Anticommutation bounds for the Ising–Dzyaloshinskii–Moriya model on an offset stack of two triangles

With Pauli matrices X, Y, Z on 6 sites, H is the sum of
2ZᵢZⱼ + XᵢYⱼ − YᵢXⱼ on i–j = 1–2, 1–3, 2–3, 2–4, 3–4, 3–5, 4–5, 4–6, 5–6
Bound its lowest eigenvalue E₀.

Bounds, including those on the stars' eigenvalues, are rounded outwards (lower ones down, upper ones up). Percentages come from the printed bounds.

The 27 terms alone give E₀ ≥ −9×2 − 18×1 = −36. If strings P anticommute in pairs, (Σ cP)² = Σ c². Split H into such groups, and add up their minima:
  2Z₁Z₂ + X₂Y₃ − Y₂X₄ ≥ −√6
  X₁Y₂ − Y₁X₃ + 2Z₂Z₃ ≥ −√6
  −Y₁X₂ + 2Z₁Z₃ − Y₂X₃ ≥ −√6
  X₁Y₃ + X₃Y₄ + 2Z₃Z₅ ≥ −√6
  2Z₂Z₄ − Y₃X₄ − Y₄X₆ ≥ −√6
  X₂Y₄ + 2Z₃Z₄ + X₄Y₆ ≥ −√6
  X₃Y₅ + 2Z₄Z₅ + X₅Y₆ ≥ −√6
  −Y₃X₅ + X₄Y₅ + 2Z₅Z₆ ≥ −√6
  −Y₄X₅ + 2Z₄Z₆ − Y₅X₆ ≥ −√6
So E₀ ≥ −9×√6 ≥ −22.046.

Or split H into stars, each with half of each of one site's bonds. Their lowest eigenvalues are at least −2.733 for {1,6}, −3.646 for {2,5} and −4.606 for {3,4}, so E₀ ≥ −21.97.

From above, take a stabilizer state with Z₁Z₂ = X₁Y₂ = Z₃Z₄ = X₃Y₄ = Z₅Z₆ = X₅Y₆ = −1. Then Y₁X₂ = Z₁Z₂·X₁Y₂ = +1, Y₃X₄ = Z₃Z₄·X₃Y₄ = +1 and Y₅X₆ = Z₅Z₆·X₅Y₆ = +1. The other 18 terms average 0, as each anticommutes with one of these (Z₁Z₃ with X₁Y₂, X₁Y₃ with Z₁Z₂, Y₁X₃ with Z₁Z₂, Z₂Z₃ with X₁Y₂, X₂Y₃ with Z₁Z₂, Y₂X₃ with Z₁Z₂, Z₂Z₄ with X₁Y₂, X₂Y₄ with Z₁Z₂, …). So E₀ ≤ −3×2 − 6×1 = −12.

Diagonalization certifies −15.97030 ≤ E₀ ≤ −15.97029. Relative to that upper bound, the groups are 38% off, the stars 38% and the stabilizer state 25%. A moment bound minimizes ⟨H⟩ requiring only ⟨O†O⟩ ≥ 0, for O in the span of 1 and:
  the 18 single Paulis (75 moments after symmetry): E₀ ≥ −26.055, 63% off
  the 27 terms, knowing only which anticommute (Lovász): E₀ ≥ −21.613, 35% off
  the terms, with their true products (195 moments): E₀ ≥ −16.724, 4.7% off
  + all strings on a site or bond (608 moments, 0.3 s): E₀ ≥ −16.035, 0.41% off
  + products of touching terms (862 moments, 1 s): E₀ ≥ −15.97030, <0.001% off
  + products of any two terms (1047 moments, 9 s): E₀ ≥ −15.97030, <0.001% off

Uncertified means of each type of term:
term | Lovász | last relaxation | a ground state
ZZ | −0.834 | −0.385 | −0.385
XY | −0.366 | −0.502 | −0.502
YX | 0.366 | 0.502 | 0.502